Charge transfer with five strictly correlated electrons on 9 sites of a body-centred cubic lattice

A finite lattice model has five electrons, at most one per site. With coordinates in units of 1/√3, the sites are A (2,0,0), B (1,1,1), C (3,1,1), D (5,1,1), E (3,3,1), F (5,3,1), G (0,2,2), H (4,2,2), J (3,1,3). The Coulomb pair energy 120/r is rounded to w = 120, 104, 73, 63, 60, 52, 48, 46, 40 at squared distances r² = 1, 4/3, 8/3, 11/3, 4, 16/3, 19/3, 20/3, 9. For 0 ≤ x ≤ 0.6 the mean occupations are ρ = A 0.4 + x, B 1 − x, C 0.5, D 0.4, E 0.5, F 1 − x, G 0.5, H 0.4 + x, J 0.3. A plan is a mixture of configurations (lists of occupied sites) with these means, and V(x) is the least mean repulsion of any plan.

The pair energies are
    B   C   D   E   F   G   H   J
A 120 120  63  63  48  60  60  63
B     104  52  73  46 120  63  73
C         104 104  73  63 120 104
D              73 104  40 120  73
E                 104  63 120  73
F                      40 120  60
G                          52  63
H                             120

Lower bounds. For a potential u on the sites, let c be the least of repulsion minus summed u over the 126 configurations. Averaging over a plan gives V(x) ≥ c + Σ u_i ρ_i(x), a line of slope u_A + u_H − u_B − u_F. Each u below is optimal at the stated x, and a configuration that attains c is in brackets.
1. At x = 0, u = (47, 92, 123, 55, 76, 52, 0, 110, 32) has c = 746 − 322 = 424 (ABDEF) and Σuρ = 337.9 + 13x, so V ≥ 761.9 + 13x.
2. At x = 0.6, u = (95, 93, 202, 93, 114, 47, 0, 195, 114) has c = 807 − 590 = 217 (ABDEH) and Σuρ = 485.4 + 150x, so V ≥ 702.4 + 150x.
3. Lines 1 and 2 cross at x ≈ 0.43, where u = (48, 93, 155, 58, 94, 39, 0, 160, 79) has c = 807 − 453 = 354 (ABDEH) and Σuρ = 386.6 + 76x, so V ≥ 740.6 + 76x.
4. Lines 1 and 3 cross at x ≈ 0.34, where u = (48, 93, 139, 56, 94, 53, 0, 144, 63) has c = 807 − 435 = 372 (ABDEH) and Σuρ = 380.6 + 46x, so V ≥ 752.6 + 46x.
5. Lines 2 and 3 cross at x ≈ 0.52, where u = (83, 93, 190, 93, 114, 59, 0, 195, 114) has c = 807 − 578 = 229 (ABDEH) and Σuρ = 486.6 + 126x, so V ≥ 715.6 + 126x.
6. Lines 1 and 4 cross at x ≈ 0.28, where u = (48, 93, 122, 56, 77, 53, 0, 114, 33) has c = 746 − 327 = 419 (ABDEF) and Σuρ = 342.6 + 16x, so V ≥ 761.6 + 16x.

Upper bounds. At both ends, and wherever the highest line changes, a plan attains it:
x = 0: 0.4 BCFGH + 0.2 ABDEF + 0.2 ABEFJ + 0.1 BCDFG + 0.1 BDEFJ costs 0.4·801 + 0.2·746 + 0.2·723 + 0.1·746 + 0.1·731 = 761.9.
Lines 1 and 6, x = 0.3/3 = 0.1: 0.4 BCFGH + 0.2 ABDEF + 0.1 ABDEJ + 0.1 ABEFJ + 0.1 ACFGH + 0.1 BDEFJ costs 0.4·801 + 0.2·746 + 0.1·726 + 0.1·723 + 0.1·756 + 0.1·731 = 763.2.
Lines 6 and 4, x = 9/30 = 0.3: 0.3 ACFGH + 0.2 ABDEH + 0.2 BCFGH + 0.1 ABDEJ + 0.1 ABEFJ + 0.1 BDEFJ costs 0.3·756 + 0.2·807 + 0.2·801 + 0.1·726 + 0.1·723 + 0.1·731 = 766.4.
Lines 4 and 3, x = 12/30 = 0.4: 0.3 ACFGH + 0.2 ABDEH + 0.1 ABDEJ + 0.1 ABFHJ + 0.1 ADEGH + 0.1 BCEFJ + 0.1 BCFGH costs 0.3·756 + 0.2·807 + 0.1·726 + 0.1·773 + 0.1·714 + 0.1·814 + 0.1·801 = 771.
Lines 3 and 5, x = 25/50 = 0.5: 0.4 ACFGH + 0.2 ABDEH + 0.1 ABEHJ + 0.1 ABFHJ + 0.1 ADEGH + 0.1 BCDEJ costs 0.4·756 + 0.2·807 + 0.1·828 + 0.1·773 + 0.1·714 + 0.1·833 = 778.6.
Lines 5 and 2, x = 13.2/24 = 0.55: 0.45 ACFGH + 0.25 ABDEH + 0.15 ABEHJ + 0.05 ADEHJ + 0.05 ADGHJ + 0.05 BCDEJ costs 0.45·756 + 0.25·807 + 0.15·828 + 0.05·828 + 0.05·714 + 0.05·833 = 784.9.
x = 0.6: 0.4 ACFGH + 0.2 ABDEH + 0.2 ABEHJ + 0.1 ACDGH + 0.1 ADEHJ costs 0.4·756 + 0.2·807 + 0.2·828 + 0.1·802 + 0.1·828 = 792.4.
Mixing neighbouring plans attains it in between, so V is exact throughout. Its greatest sag below its end-to-end chord is 11.23, and relative to that the largest gap was 54% with 2 lines, 17% with 3, 7.2% with 4 and 4.9% with 5.

At a kink two potentials are optimal, so their difference stops a combination of counts n from fluctuating:
x | slope | in every optimal plan
0.1 | 13 → 16 | 3n(H) − n(G) − 2n(C) = 0
0.3 | 16 → 46 | 30n(HJ) + 17n(CE) = 47
0.4 | 46 → 76 | 8n(CHJ) + n(D) − 7n(F) = 9, and also n(DF) = 1
0.5 | 76 → 126 | 7n(BG) + 3n(EF) = 10
0.55 | 126 → 150 | n(AC) − n(F) = 1
For any bias b between 76 and 126, V(x) − bx is least at x = 0.5.